Stark shift of 4-hydroxythiazole at 50 kV/cm

Treat 4-hydroxythiazole (SMILES Oc1cscn1), with the dihedral N–C–O–H near 0°, as a rigid rotor with principal axes a, b and c, ignoring nuclear spin and any torsion or inversion (whose tunnelling can average away a component of a real dipole). Its calculated dipole (B3LYP/def2-SVPD) is 0.8 D along the a axis and 0.24 D along the b axis. With no angular momentum about the field, a state is a function of the field's direction n = (x, y, z) in the frame (a, b, c). In GHz, with its rounded rotational constants, a coupling of 0.5034 per D·kV/cm and L = −i n×∇ on the unit sphere,

H = 7.58 L_x² + 2.61 L_y² + 1.94 L_z² − 20.1x − 6y.

Bound its lowest eigenvalue E, and how well 50 kV/cm orients the dipole. All claims are about this model, not about experiment.

Bounds, including derived ones and any figure marked "at least", are rounded outwards (lower ones down, upper ones up), and the field term's minimum is rounded down. Gaps and percentages come from the printed bounds.

The field term alone gives E ≥ −20.9765. To use the kinetic energy, take Barta's bound E ≥ min Hψ/ψ with ψ = exp(k·n). The linear part of this local energy is (4.55k_x − 20.1)x + (9.52k_y − 6)y, when k_z = 0, and the rest is −7.58(n×k)_x² − 2.61(n×k)_y² − 1.94(n×k)_z². Cancelling the linear part, with k ≈ (4.42, 0.63, 0), proves E ≥ −54.0, worse than before. The better choice k = (1.7, 0.34, 0) has

Hψ/ψ ≈ −12.365x − 2.763y − 0.224x² + 2.243xy − 5.607y² − 8.419z².

Add 8.42(x² + y² + z² − 1), which is zero, and complete the squares:

8.196(x + 0.1368y − 0.7544)² + 2.66(y − 0.2014)² + 0.000852z² − 13.192.

Done in exact fractions, this gives E ≥ −13.20.

From above, k = (2.05, 0.4, 0) has |⟨n⟩| = coth 2|k| − 1/(2|k|) = 0.7610828, with |k| = 2.088660, and energy (0.7610828/2.088660)(2.275·2.05² + 4.76·0.4² − 20.1·2.05 − 6·0.4). Hence E ≤ −12.127.

For a convergent ladder, keep the spherical harmonics up to J, and within the rest replace the field term by its minimum, about −20.9765. That lowers H and leaves only shell J + 1 coupled; higher shells lie above 1.94(J + 2)(J + 3) − 20.9765. At J = 0 the coupled levels solve E = −20.1²/[3(−16.43 − E)] − 6²/[3(−11.46 − E)], the rest of shell 1 lies at −10.79, and the bound is the least of all these.

J | lower | Ritz (upper) | gap/|E| | time
0 | −23 | 0 | 189% | 5 ms
1 | −16.5 | −9.9 | 54% | 7 ms
2 | −12.48 | −11.91 | 4.7% | 5 ms
3 | −12.180 | −12.158 | 0.18% | 7 ms
4 | −12.17237 | −12.17192 | 0.0037% | 8 ms
5 | −12.172258 | −12.172252 | 4.9×10⁻⁵% | 8 ms
6 | −12.172257 | −12.172256 | 8.2×10⁻⁶% | 10 ms

So the exponentials miss E by 8.4% from below and 0.37% from above, and the ladder passes them at J = 2 and J = 3. Second-order perturbation theory, −(20.1²/4.55 + 6²/9.52)/3 = −30.9, is too low by at least 18. Harmonic libration about the field, with quanta 9.022 and 11.25, gives half their sum less 20.9765, or −10.84, too high by at least 1.3. Taken alone, the dipole along a gives [−11.721, −11.720] and the dipole along b gives [−1.1651, −1.1650]; their sum is too low by at least 0.71.

E is concave in the field, and its slope against the relative field is −√(20.1² + 6²)⟨cos⟩, for the angle between dipole and field. At 49.5 and 50.5 kV/cm it is at least −12.01347 and −12.33131, against at most −12.17225 midway. So (−12.01347 + 12.17225)/0.01 ≤ √(20.1² + 6²)⟨cos⟩ ≤ (−12.17225 + 12.33131)/0.01, and for 4-hydroxythiazole ⟨cos⟩ lies in [0.7569, 0.7583]. The last Ritz state has ⟨n⟩ = (0.746, 0.15, 0), uncertified, for a dipole along (0.958, 0.286, 0). The next eigenvalue of this H, 4.55 above E without a field, lies in [1.294688, 1.294690] by the last row's matrices, which is 13.4669 to 13.4670 above it.

Gaps and ratios use the printed bounds unless stated. Intermediate decimals and uncertified values are each rounded from full precision. The comparisons with E use the table's best bounds, which are tighter than the worked exponentials'.